Two qubits with YY coupling, and one mode with bond coupling

With Pauli matrices X, Y, Z and an untruncated oscillator a, in units of a's quantum,
H = 0.25(Z₁ + Z₂) − 0.5Y₁Y₂ + a†a + Y₁Y₂(a + a†).
Bound the ground energy E from below, by sums of squares and by constraints on the ground state's moments.

Bounds are rounded outwards (lower ones down, upper ones up). Gaps and percentages come from the printed numbers, unless stated otherwise.

H is real and commutes with Z₁Z₂ and the relabelling (2 → 1, 1 → 2). A Ritz state with up to 12 quanta gives E ≤ −1.5611063, which is S ≈ 0.854 below the uncoupled level at −0.707. Dropping the square A†A with A = Y₁Y₂ + a leaves −1 + 0.25(Z₁ + Z₂) − 0.5Y₁Y₂, so E ≥ −1.7072, a gap of 0.17 S.

Any other squares A†A may be dropped too, if what remains acts on the qubits alone. Letting A combine a, a† and qubit operators of the same symmetry gives −1.5788, closing 88% of that gap. Further terms in A, the best pair first, with the runners-up in brackets:
Y₁Y₂a and Y₁Y₂a†: −1.5625, 99% closed (in their place, the pair with X₁X₂a would reach about −1.5766 and that with (Z₁a + Z₂a) −1.5788).

Pruned and rounded, such a certificate is H = R + Σ Qᵢⱼvᵢ†vⱼ, with Q positive semidefinite and given by its lower triangle:
v = (Z₁ + Z₂, i(X₁Y₂ + Y₁X₂), Y₁Y₂, a, a†),
Q = [0.057; 0.062, 0.076; 0.037, 0.125, 1.025; −0.036, 0.042, 0.952, 0.976; 0.036, 0.042, 0.048, 0, 0.024].
Expanding reproduces H's terms with oscillators, here up to adjoints and relabelling:
Y₁Y₂a: 0.952 + 0.048 = 1
a†a: 0.976 + 0.024 = 1
Z₁a: −0.036 + 0.036 = 0
iX₁Y₂a: −0.042 + 0.042 = 0
What remains is R = −1.315 − 0.248X₁X₂ − 0.252Y₁Y₂ − 0.266Z₁Z₂, whose lowest eigenvalue gives E ≥ −1.585. This short version closes 84% of the first gap.

Allowing every A that is linear in the oscillator is the same as minimizing ⟨H⟩ over moments of degree 2 with all ⟨A†A⟩ ≥ 0, and gives −1.56150. An eigenstate also has ⟨[H, O]⟩ = 0, which that optimum violates. Of the most violated cases, these four gain most, with shares from unrounded bounds:
[H, Z₁a] = iX₁Y₂ − Z₁a − iX₁Y₂a + 2i(X₁Y₂a² + X₁Y₂a†a) has the mean −0.031. Imposed alone, it closes 24% of what is left.
[H, Y₁Y₂a²] = −2a − 0.5i(X₁Y₂a² + Y₁X₂a²) − 2Y₁Y₂a² has the mean 0.016. Imposed alone, it closes 6.8% of what is left.
[H, X₁X₂a²] = 2Z₁Z₂a − 2X₁X₂a² + 0.5i(X₁Y₂a² + Y₁X₂a²) has the mean −0.016. Imposed alone, it closes 6.8% of what is left.
[H, iX₁Y₂a] = Z₁ − Z₁a + 0.5(X₁X₂a − Y₁Y₂a) − iX₁Y₂a + 2(Z₁a² + Z₁a†a) has the mean −0.031. Imposed alone, it closes 6.7% of what is left.
A ground state has ⟨O†[H, O]⟩ ≥ 0 as well, since O cannot lower its energy. One case limits the fourth moment:
O = a²: ⟨2Y₁Y₂a†²a + 2a†²a²⟩ ≤ 0.

In the table O runs over the products whose commutator fits the degree, and ⟨Oᵢ†[H, Oⱼ]⟩ is a positive matrix.
constraints | moments | lower bound | gap/S | time
degree 2: squares | 21 | −1.56150 | 4.6e-4 | 8 ms
and [H, O] | 21 | −1.56126 | 1.8e-4 | 9 ms
and O†[H, O] | 21 | −1.56126 | 1.8e-4 | 30 ms
degree 4: squares alone | 50 | −1.56150 | 4.6e-4 | 20 ms
and O†[H, O] for O = a² | 50 | −1.561193 | 1.0e-4 | 20 ms
and [H, O] | 50 | −1.561148 | 4.9e-5 | 20 ms
and O†[H, O] | 50 | −1.5611084* | 2.5e-6 | 60 ms
*Proved, but the solver was too inaccurate to tell whether these constraints give more.
Squares of degree 4 alone gain nothing, as their quartic terms cannot cancel. The solver's residuals are bounded with the ground state's ‖aᵏψ‖ ≤ 1, which follows from taking those powers for O. Maximizing ⟨H⟩ under the last row's constraints gives E ≤ −1.5611042 with no trial state.

With ⟨H⟩ held below the Ritz bound, the sixth row encloses these moments of the equal mixture of ground states:
moment | first row's optimum (uncertified) | proved
⟨Z₁⟩ | −0.245 | [−0.2435, −0.2430]
⟨Y₁Y₂⟩ | 0.956 | [0.9595, 0.9599]
⟨Y₁Y₂a⟩ | −0.944 | [−0.9447, −0.9444]
⟨a²⟩ | 0.944 | [0.9444, 0.9447]
⟨a†a⟩ | 0.927 | [0.9293, 0.9298]